A particle in a floor plan of seven rectangles

· A B C
D E · ·
F · · ·
G · · ·

The columns are 3, 4, 1 and 4 wide, and the rows, from the top, 1, 1, 1 and 2 high. Bound the lowest eigenvalue λ of the continuum −∇² in the lettered region, with ψ = 0 on its walls. Which shared edges matter most to the lower bound?

Bounds are rounded outwards (lower ones down, upper ones up). Gaps and losses come from the printed bounds.

Enlarging the region lowers λ, so the enclosing 12×5 box gives λ ≥ π²(1/144 + 1/25) ≥ 0.4633. Rounding it into a disc of the same area 25 also lowers it (Faber–Krahn), so λ ≥ 2.4048²π/25 ≥ 0.7267. Along a wall-to-wall chord of length ℓ, the kinetic energy is at least π²/ℓ² per unit probability. Summed over the axis-parallel chords through a point, 1/ℓ² is 1/49 + 1/16 = 65/784 in D; 1/16 + 1/9 = 25/144 in F and G; 1/81 + 1/4 = 85/324 in A; 1/49 + 1/4 = 53/196 in E; 1/81 + 1 = 82/81 in B and C. So λ ≥ 65π²/784 ≥ 0.8182.

The inscribed 3×4 rectangle DFG gives λ ≤ 25π²/144 ≤ 1.714. A better trial state mixes the normalized ground states of two rectangles, each extended by zero: u₁ on DFG (3×4, level 1.714) and u₂ on DE (7×1, level 10.08). Where they overlap, (∫uᵢuⱼ, ∫∇uᵢ·∇uⱼ) is (0.119, 0.0978) for u₁u₂. These are rounded to the safe side, and ψ = 100u₁ + u₂ has ∫ψ² ≥ 10024.8 and ∫|∇ψ|² ≤ 17169.64, so λ ≤ 1.713.

Hersch's method gives each shared edge its own number p, and adds p∫ψ² over that edge to the energy on one side and −p∫ψ² on the other, which changes nothing in total. Each rectangle then separates into intervals with these Robin coefficients at their ends (∞ at walls), and λ is at least the lowest rectangle's level. The table gives each interval's two coefficients and its ground state, with rounded constants and coordinates measured within the rectangle, and adds up the exact levels, each rounded down.

rectangle | x ends: ground state | y ends: ground state | level ≥
A | (∞, 2.86): sin(0.723x) | (−0.58, ∞): sin(1.08(1−y)) | 0.523 + 1.159 = 1.682
B | (−2.86, 2.86): exp(−2.86x) | (∞, ∞): sin(πy) | −8.180 + 9.869 = 1.689
C | (−2.86, ∞): sinh(2.86(4−x)) | (∞, ∞): sin(πy) | −8.180 + 9.869 = 1.689
D | (∞, 1.35): sin(0.858x) | (−0.66, ∞): sin(0.976(1−y)) | 0.736 + 0.953 = 1.689
E | (−1.35, ∞): sinh(1.35(4−x)) | (∞, 0.58): sin(1.87y) | −1.823 + 3.501 = 1.678
F | (∞, ∞): sin(πx/3) | (0.04, 0.66): cos(0.764y − 0.052) | 1.096 + 0.584 = 1.680
G | (∞, ∞): sin(πx/3) | (∞, −0.04): sin(0.759y) | 1.096 + 0.576 = 1.672

Hence λ ≥ 1.672, set by G. Subdividing tightens this. Each row below uses the optimal p on its grid for the lower bound, and Rayleigh–Ritz with piecewise biquadratic functions for the upper one. Graded parts grow as 1:3:5:… from both ends.

parts per side | numbers p | functions | lower | upper | gap/upper | time
1 | 6 | 13 | 1.678 | 1.726 | 2.8% | 8 ms
2 equal | 40 | 81 | 1.691 | 1.714 | 1.3% | 10 ms
4 equal | 192 | 385 | 1.6978 | 1.7048 | 0.41% | 30 ms
8 equal | 832 | 1665 | 1.7006 | 1.7036 | 0.18% | 0.1 s
8 graded | 832 | 1665 | 1.7020 | 1.7033 | 0.076% | 0.1 s
16 graded | 3456 | 6913 | 1.70280 | 1.70313 | 0.019% | 0.4 s

The certificate's 1.672 closes 96% of the gap between the chords' 0.8182 and the upper bound 1.70313.

The undivided rectangles give 1.678 with optimal p. Here one edge at a time is held at p = 0, a plain Neumann cut, and the others are re-optimized.

edge | size of its best p | λ ≥ | loss
D–F | 0.66 | 1.370 | 0.308
D–E | 1.35 | 1.623 | 0.055
F–G | 0.03 | 1.645 | 0.033
A–E | 0.58 | 1.668 | 0.010
A–B | 2.86 | 1.676 | 0.002
B–C | 2.86 | 1.678 | <0.001

The largest p, 2.86 at A–B (tied with one other), isn't the most needed: its two rectangles hold <0.1% of the best trial state, and those of D–F hold 51%.